Ising model on the hcp lattice, with J₁, J₁′, J₃ and Y

The infinite hcp lattice consists of the integer points (x, y, z) with x − y ≡ 0 mod 3 for even z and x − y ≡ 1 mod 3 for odd z, with metric R² = x² + xy + y² + 2z². Each site has a spin σ = ±1, and H = Σ J σᵢσⱼ + Σ Y σᵢσⱼσₖσₗ, counting each pair once, with couplings labelled by symmetry class. Y acts on every image of the regular tetrahedron (2,−1,0), (0,0,0), (1,1,0), (1,0,1) (2 per site).

class | R² | example | pairs per site
1 | 3 | (0,0,0) to (1,1,0), Δz = 0 | 3
1′ | 3 | (0,0,0) to (1,0,1), Δz = ±1 | 3
3 | 8 | (0,0,0) to (0,0,2) | 1

Bound the ground-state energy per site, E₀, for (J₁, J₁′, J₃, Y) = (3, −1, 1, 1), (3, 1, 2, −1), (3, 2, −1, −1), (−20, 8, 21, −11) and (−3, 1, 2, 1).

With spatial averages C = ⟨σᵢσⱼ⟩ and U = ⟨σᵢσⱼσₖσₗ⟩, the energy per site is E = 3J₁C₁ + 3J₁′C₁′ + J₃C₃ + 2YU. An inequality that holds in every state of a small cluster can be averaged over all the cluster's symmetry images. That makes it a linear constraint on these moments in any configuration, periodic or not. Below, a, b, c, … are the values on a cluster's sites, in order, and brackets give the classes of their pairs. Each step adds a constraint that the last optimum violates, and minimizes E again. The steps were picked from a wider search, with the final certificate known.

For (3, −1, 1, 1), E = 9C₁ − 3C₁′ + C₃ + 2U. Term by term, E ≥ −15 at the moments (C₁, C₁′, C₃, U) = (−1, 1, −1, −1).
On the equilateral triangle a (0,0,0), b (1,1,0), c (−1,2,0) [all pairs in class 1], ⟨(a+b+c)²⟩ = 3 + 6C₁ ≥ 1, as the sum is odd, so L₁ = 1 + 3C₁ ≥ 0. It was −2 at the last optimum; now linear programming gives E ≥ −9 at (−1/3, 1, −1, −1).
On the triangle a (0,0,0), b (1,0,1), c (0,0,2) [ab, bc in class 1′; ac in 3], (a−b+c)² ≥ 1 gives L₂ = 1 − 2C₁′ + C₃ ≥ 0. It was −2; now E ≥ −7 at (−1/3, 1, 1, −1).
On (0,0,0), (1,1,0), (1,0,1) [ab in 1; ac, bc in 1′], (a+b−c)² ≥ 1 gives L₃ = 1 + C₁ − 2C₁′ ≥ 0. It was −4/3; now E ≥ −19/3 at (−1/3, 1/3, −1/3, −1).
On the triangular bipyramid a (1,0,−1), b (2,−1,0), c (0,0,0), d (1,1,0), e (1,0,1) [bc, bd, cd in 1; ab, ac, ad, be, ce, de in 1′; ae in 3], ⟨(b+c+d−a−e)²⟩ = 5 + 6C₁ − 12C₁′ + 2C₃ ≥ 1, so L₄ = 2 + 3C₁ − 6C₁′ + C₃ ≥ 0. It was −4/3; now E ≥ −6 at (−1/3, 0, −1, −1).
On the regular tetrahedron a (2,−1,0), b (0,0,0), c (1,1,0), d (1,0,1) [ab, ac, bc in 1; ad, bd, cd in 1′; abcd in U], ⟨(1−a)(1−b)(1−c)(1−d) + (1+a)(1+b)(1+c)(1+d)⟩ = 2 + 6C₁ + 6C₁′ + 2U, so L₅ = 1 + 3C₁ + 3C₁′ + U ≥ 0. It was −1; now E ≥ −5 at (−1/3, 1/3, 1, −1).
The certificate is E + 5 = L₁ + L₄ + L₅ + (1 + U), in which no term is negative. From above, a search of periodic cells suggests σ = −1 only where x + y + z ≡ 0 mod 2 (4-site cell). Per cell 8 of 12, 4 of 12 and 0 of 4 pairs are antiparallel, which matches the optimum, so E₀ = −5.
Relative to the ordering energy (a uniformly random configuration’s energy minus this one’s), 5, the gap went 200%, 80%, 40%, 27%, 20%, 0, and dropping one constraint reopens it to 27% (L₄) or 20% (L₅). Dropping just L₁ costs nothing. For general couplings the multipliers are J₁ − J₁′ − 3J₃ on L₁, J₃ on L₄, J₁′ + 2J₃ on L₅ and 2Y − J₁′ − 2J₃ on (1 + U). Varying J₃ alone, the proof holds for 1/2 ≤ J₃ ≤ 4/3.

For (3, 1, 2, −1), E = 9C₁ + 3C₁′ + 2C₃ − 2U. With L₁ to L₅, E ≥ −8 at (−1/3, −1/3, −1, 1).
On the sites of L₂, (a+b+c)² ≥ 1 gives L₆ = 1 + 2C₁′ + C₃ ≥ 0. It was −2/3; now E ≥ −7 at (−1/3, 0, −1, 1).
On the sites of L₅, ⟨(1−a)(1−b)(1−c)(1+d) + (1+a)(1+b)(1+c)(1−d)⟩ = 2 + 6C₁ − 6C₁′ − 2U, so L₇ = 1 + 3C₁ − 3C₁′ − U ≥ 0. It was −1; now E ≥ −20/3 at (−1/3, −1/3, −1/3, 1).
On the sites of L₄, ⟨(a+b+c+d+e)²⟩ = 5 + 6C₁ + 12C₁′ + 2C₃ ≥ 1, so L₈ = 2 + 3C₁ + 6C₁′ + C₃ ≥ 0. It was −4/3; now E ≥ −36/7 at (−1/7, −1/7, −5/7, 1).
On the triangular bipyramid a (1,0,−1), b (2,−1,0), c (0,0,0), d (1,1,0), e (1,0,1), add these lines, whose means follow the arrows:
  ae → C₃
  −(abcd + bcde) → −2U
Over 2⁵ states the least sum is −1, so L₉ = 1 + C₃ − 2U ≥ 0. It was −12/7; now E ≥ −5 at (−1/3, 0, −1, 0).
The certificate is E + 5 = (5/2)L₁ + (1/2)L₈ + L₉ + (1/2)(1 + C₃). Take σ = −1 only where 2x + 2y + z ≡ 0, 3 mod 4 (4-site cell). Per cell 8 of 12, 6 of 12 and 4 of 4 pairs are antiparallel, which matches the optimum, so E₀ = −5.
Relative to the ordering energy, 5, the gap went 60%, 40%, 33%, 2.9%, 0, and dropping one constraint reopens it to 2.9% (L₉). Dropping just L₁ or L₈ costs nothing. For general couplings the multipliers are (2J₁ − J₁′)/2 on L₁, J₁′/2 on L₈, −Y on L₉ and (2J₃ + 2Y − J₁′)/2 on (1 + C₃). Varying Y alone, the proof holds for −3/2 ≤ Y ≤ 0. Below −3/2 the structure is beaten by σ = −1 only where x + y ≡ 0 mod 2 (4-site cell, B19 order), with moments (−1/3, −1/3, 1, 1).

For (3, 2, −1, −1), E = 9C₁ + 6C₁′ − C₃ − 2U. With L₁ to L₉, E ≥ −8 at (−1/3, −1/3, 1, 1).
The certificate is E + 8 = 2L₁ + L₈ + 2(1 − C₃) + 2(1 − U). Take σ = −1 only where x + y ≡ 0 mod 2 (4-site cell, B19 order). Per cell 8 of 12, 8 of 12 and 0 of 4 pairs are antiparallel, which matches the optimum, so E₀ = −8.
The simpler choice of σ = −1 only where z ≡ 0 mod 2 (2-site cell) has moments (1, −1, 1, −1), so the certificate's nonzero terms are L₁ = 4 and 1 − U = 2, and it lies 2·4 + 2·2 = 12 above the lower bound.

For (−20, 8, 21, −11), E = −60C₁ + 24C₁′ + 21C₃ − 22U. With L₁ to L₉, E ≥ −85 at (1, −1, 1, 1).
On the regular tetrahedron a (2,−1,0), b (0,0,0), c (1,1,0), d (1,0,1), add:
  −(ab + ac + bc) → −3C₁
  ad + bd + cd → 3C₁′
  −3abcd → −3U
Over 2⁴ states the least sum is −3, so L₁₀ = 1 − C₁ + C₁′ − U ≥ 0. It was −2; now E ≥ −81 at (1, 0, −1, 0).
The certificate is E + 81 = 11L₆ + 10L₉ + 2L₁₀ + 58(1 − C₁). Take σ = −1 only where z ≡ 0, 3 mod 4 (4-site cell). Per cell 0 of 12, 6 of 12 and 4 of 4 pairs are antiparallel, which matches the optimum, so E₀ = −81.
Relative to the ordering energy, 81, the gap went 4.9%, 0, and dropping one constraint reopens it to 1.6% (L₆) or 4.9% (L₁₀). Dropping just L₉ costs nothing. As U = (1/4)L₆ − (1/4)L₉ − (1/2)L₁₀ + (1/2)(1 − C₁), any configuration within ε of E₀ has −(1/4)ε ≤ U ≤ (1/44)ε.

For (−3, 1, 2, 1), E = −9C₁ + 3C₁′ + 2C₃ + 2U. With L₁ to L₁₀, E ≥ −13 at (1, 0, −1, −1).
On the sites of L₁₀, add:
  −(ab + ac + bc) → −3C₁
  −(ad + bd + cd) → −3C₁′
  3abcd → 3U
Over 2⁴ states the least sum is −3, so L₁₁ = 1 − C₁ − C₁′ + U ≥ 0. It was −1; now E ≥ −12 at (1, −1, 1, −1).
The certificate is E + 12 = 2L₆ + L₁₁ + 8(1 − C₁) + (1 + U). Take σ = −1 only where z ≡ 0 mod 2 (2-site cell). Per cell 0 of 6, 6 of 6 and 0 of 2 pairs are antiparallel, which matches the optimum, so E₀ = −12.
Relative to the ordering energy, 12, the gap went 8.3%, 0, and dropping one constraint reopens it to 19% (L₆) or 8.3% (L₁₁). As C₃ = 1 + L₆ + 2L₁₁ − 2(1 − C₁) − 2(1 + U), and C₃ ≤ 1 always, any configuration within ε of E₀ has 1 − 2ε ≤ C₃ ≤ 1.

The searches whose results were kept took 0.06 s, with candidate clusters and inequalities already listed.